A local average in the Ising antiferromagnet in a field on a three-dimensional net with coordination 4 and 6

The infinite net has sites A and B in each cell (x,y,z). The bonds are A–A(0,0,1), A–B, A–B(−1,0,0), B–B(0,1,0), B–B(0,1,−1) and their translates, where a bare letter means cell 0. Each site has a spin + or −, and δᵢⱼ is 1 for equal spins and 0 otherwise, while uᵢ is 1 for + and 0 for −. The Boltzmann weight has a factor (3/4)^δᵢⱼ for each bond and 3^uᵢ for each site. Up to a shift of the energy's zero, that is H = −ΣJσᵢσⱼ − hΣσᵢ with βJ = −0.144 and βh = 0.549. Bound ⟨uᵢ⟩ on site A, averaged over the lattice's symmetries, in any periodic Gibbs state.

Bounds are rounded outwards (lower ones down, upper ones up), and the gaps between them come from the printed numbers.

Averaging over lattice symmetries keeps a state Gibbs. In a Gibbs state any finite set of free sites has Boltzmann probabilities given its boundary (the Dobrushin–Lanford–Ruelle equations), but the boundary's distribution is unknown. So any quantity's average lies between its least and greatest conditional mean, and terms that average to zero by symmetry may be added to it first. The tables give these conditional means, with one boundary state for each distinct row of means, and in each ⟨X⟩ is the wanted average.

Let site 0 = A be free, with the boundary 1 = A(0,0,1), 2 = A(0,0,−1), 3 = B, 4 = B(−1,0,0). Take X = u₀ and Y = (u₁ + u₂)/2. By symmetry ⟨X⟩ = ⟨Y⟩.
boundary | odds +:− | X | Y | X − (4/19)(X − Y) | X − (2/13)(X − Y)
++++ | 243:256 | 243/499 | 1 | 0.595 | 0.566
+++− | 27:16 | 27/43 | 1 | 0.706 | 0.685
++−− | 3:1 | 3/4 | 1 | 0.803 | 0.788
+−++ | 27:16 | 27/43 | 1/2 | 0.601 | 0.608
+−+− | 3:1 | 3/4 | 1/2 | 0.697 | 0.712
+−−− | 16:3 | 16/19 | 1/2 | 0.770 | 15/19
−−++ | 3:1 | 3/4 | 0 | 45/76 | 0.635
−−+− | 16:3 | 16/19 | 0 | 0.665 | 0.713
−−−− | 256:27 | 256/283 | 0 | 0.714 | 0.765
X − (4/19)(X − Y) is least at −−++, so ⟨X⟩ ≥ 45/76. X − (2/13)(X − Y) is greatest at +−−−, so ⟨X⟩ ≤ 15/19.

Using every such identity gives a linear program for the boundary states' probabilities. Each row below adds one set of free sites, which replaces any that it contains. Gaps are relative to |⟨uᵢ⟩ − 1/2|, the distance from random states, which is 0.168 at the last row's midpoint.
region added | unknowns | ⟨uᵢ⟩ ≥ | ⟨uᵢ⟩ ≤ | gap | time
each single site | 30 | 0.642 | 0.681 | 23% | 0.03 s
A, A(0,0,1) | 45 | 0.658 | 0.677 | 11% | 0.02 s
B(−1,0,0), A | 120 | 0.663 | 0.676 | 7.7% | 0.04 s
B(0,1,−1), B | 456 | 0.6641 | 0.6719 | 4.6% | 0.1 s
A, A(0,0,1), A(0,0,2) | 516 | 0.6649 | 0.6713 | 3.8% | 0.2 s
A, B, A(1,0,0) | 624 | 0.6655 | 0.6710 | 3.3% | 0.3 s
A, A(0,0,1), A(0,0,2), A(0,0,3) | 828 | 0.6656 | 0.6709 | 3.2% | 0.5 s
A, A(0,0,1), A(0,0,2), A(0,0,3), A(0,0,4) | 1,644 | 0.6656 | 0.6709 | 3.2% | 4 s

In row 3, the range is [0.497, 0.882] from one region and its own symmetries alone, [0.650, 0.682] with identities between single sites and [0.663, 0.676] with those between pairs. With the weight (3/4)^(δᵢⱼ) changed to w^(δᵢⱼ), row 3 gives [0.528, 0.633] at w = 2/5, [0.607, 0.649] at w = 3/5, [0.691, 0.696] at w = 5/6 and [0.717, 0.718] at w = 10/11.